28 strictly correlated electrons in a three-dimensional harmonic dot

In continuous three-dimensional space, 28 electrons have the angle-averaged density ρ of oscillator orbitals of unit length. By radial nodes and angular momentum, the occupations are 2 in (0, 0), 6 in (0, 1), 2 in (1, 0), 10 in (0, 2), 6 in (1, 1) and 2 in (0, 3). Pairs at distance d repel with w = 1/d. V is the least mean repulsion of any plan, a joint distribution of the 28 positions with density ρ.

Bounds on V are rounded outwards (lower ones down, upper ones up), and percentages come from the printed numbers unless stated otherwise. Each ⟨1/r⟩_k is rounded up.

A simple plan puts electron k in the k-th concentric shell of unit charge, in a random direction. By Newton's theorem it sees the inner ones as central charges, so V ≤ Σ(k − 1)⟨1/r⟩_k ≤ 1·1.43 + 2·1.19 + 3·1.06 + 4·0.957 + 5·0.884 + 6·0.825 + 7·0.775 + 8·0.733 + 9·0.697 + 10·0.665 + 11·0.636 + 12·0.610 + 13·0.587 + 14·0.566 + 15·0.546 + 16·0.528 + 17·0.511 + 18·0.495 + 19·0.479 + 20·0.464 + 21·0.448 + 22·0.433 + 23·0.418 + 24·0.401 + 25·0.382 + 26·0.360 + 27·0.321 ≤ 193.

Upper bounds. The mean number N(r) within r is 1, 2, … at r = 0.620, 0.781, 0.900, 1.00, 1.09, 1.17, 1.25, 1.33, 1.40, 1.47, 1.54, 1.61, 1.67, 1.74, 1.80, 1.86, 1.93, 1.99, 2.06, 2.12, 2.20, 2.27, 2.35, 2.45, 2.55, 2.69, 2.90. Cut ρ into 2800 thin shells of equal weight, deal them into 100 equally likely configurations, optimize each one's angles and rotate it at random. Placing electrons at N(r) = t, 1 + t, 2 + t, … for 0 < t < 1 gives V ≤ 173.633, the zigzag t, 2 − t, 2 + t, 4 − t, 4 + t, … gives 173.591, and annealing the deal gives 173.513 (21 s).

Lower bounds. Suppose w ≥ g = u(r) + u(r′) + Σ_{l≤L} K_l(r, r′) P_l(cos θ) at all radii and mutual angles θ, where each kernel K_l is positive semidefinite. Summed over all pairs and self-pairs, its term is a sum of squared multipole moments, which average at least those of ρ (zero for l > 0). So V ≥ 27∫ρu + ½∬ρρK₀ − ½Σ∫ρK_l(r, r). A semidefinite program finds g in 22 radial splines, and interval arithmetic checks it everywhere, lowering it slightly where needed. Gaps to the best plan are relative to its repulsion:
L | unknowns | V ≥ | gap | time | g at r = r′ = 1.7
0 | 253 | 117.760 | 32% | 5 s | 0.294
1 | 506 | 156.948 | 9.5% | 9 s | 0.416 + 0.198 cos θ
2 | 759 | 166.315 | 4.1% | 11 s | 0.455 + 0.255 cos θ + 0.095 P₂
3 | 1012 | 171.120 | 1.4% | 17 s | 0.483 + 0.308 cos θ + 0.159 P₂ + 0.066 P₃
4 | 1265 | 172.640 | 0.50% | 18 s | 0.497 + 0.335 cos θ + 0.196 P₂ + 0.098 P₃ + 0.034 P₄
6 | 1771 | 173.383 | 0.075% | 27 s | 0.512 + 0.368 cos θ + 0.242 P₂ + 0.143 P₃ + 0.073 P₄ + 0.030 P₅ + 0.008 P₆
8 | 2277 | 173.386 | 0.073% | 34 s | 0.512 + 0.368 cos θ + 0.242 P₂ + 0.143 P₃ + 0.073 P₄ + 0.030 P₅ + 0.008 P₆
Terms of g under 0.0005 in size are left out.

So 173.386 ≤ V ≤ 173.513. What follows is uncertified. In the best plan, multipole fluctuations account for 2% of the unrounded gap (l = 0), 3% (l = 1), 6% (l = 2), 4% (l = 3), 7% (l = 4), 4% (l = 5) and 4% (l = 6). The rest is any other l, w − g on the plan's pairs, and discretization.

The bound's derivative approximates the Kantorovich potential v = δV/δρ; a trap −v would balance the repulsion. The last three columns are averages over the best plan, for an electron at r and for the count within r:
r | N(r) | ρ | v − v(3.3) | r² × outward force | distance to nearest neighbour | count's variance
0.37 | 0.20 | 0.99 | 9.55 | 0.21 | 1.1 | 0.2
0.52 | 0.58 | 1.0 | 9.28 | 0.57 | 1.0 | 0.3
0.96 | 3.58 | 0.87 | 8.03 | 3.17 | 1.1 | 1.1
1.2 | 6.32 | 0.70 | 7.15 | 5.61 | 1.1 | 0.9
1.4 | 8.99 | 0.57 | 6.35 | 8.04 | 1.1 | 1.0
1.6 | 11.90 | 0.47 | 5.53 | 10.55 | 1.3 | 1.9
1.8 | 14.99 | 0.39 | 4.71 | 13.17 | 1.3 | 0.4
2 | 18.13 | 0.31 | 3.91 | 15.56 | 1.3 | 1.5
2.2 | 21.06 | 0.22 | 3.16 | 17.66 | 1.5 | 4.3
2.5 | 24.53 | 0.12 | 2.13 | 19.99 | 1.6 | 0.9
3 | 27.32 | 0.023 | 0.704 | 22.68 | 1.8 | 0.4
3.3 | 27.81 | 0.0064 | 0 | 23.83 | 2.0 | 0.2

How closely the rounded series for g follow w at r = r′ = 1.7 (rounded and not yet lowered, they can slightly exceed it):
θ | w | L = 1 | L = 2 | L = 4 | L = 8
15° | 2.253 | 0.607 | 0.787 | 1.099 | 1.270
30° | 1.136 | 0.587 | 0.735 | 0.942 | 1.020
45° | 0.769 | 0.556 | 0.659 | 0.752 | 0.765
60° | 0.588 | 0.515 | 0.571 | 0.587 | 0.587
75° | 0.483 | 0.467 | 0.483 | 0.476 | 0.482
90° | 0.416 | 0.416 | 0.408 | 0.412 | 0.416
105° | 0.371 | 0.365 | 0.351 | 0.371 | 0.370
120° | 0.340 | 0.317 | 0.316 | 0.338 | 0.339
150° | 0.304 | 0.245 | 0.294 | 0.298 | 0.304
180° | 0.294 | 0.218 | 0.295 | 0.294 | 0.294

Each program's dual is a relaxed pair distribution. In any plan 28 + 2⟨Σ_{i<j} P_l(cos θ)⟩ is a mean square, but these distributions need to keep it nonnegative only for l ≤ L:
l | L = 1 | L = 2 | L = 4 | L = 8 | plan
1 | 0.1 | 0.1 | 0.2 | 0.1 | 0.1
2 | −345 | 0.9 | 0.4 | 0.7 | 0.8
3 | 67 | −358 | 0.5 | 0.4 | 0.7
4 | 301 | 270 | 9 | 7 | 6
5 | −21 | 22 | −178 | 11 | 8
6 | −190 | 261 | 197 | 4 | 7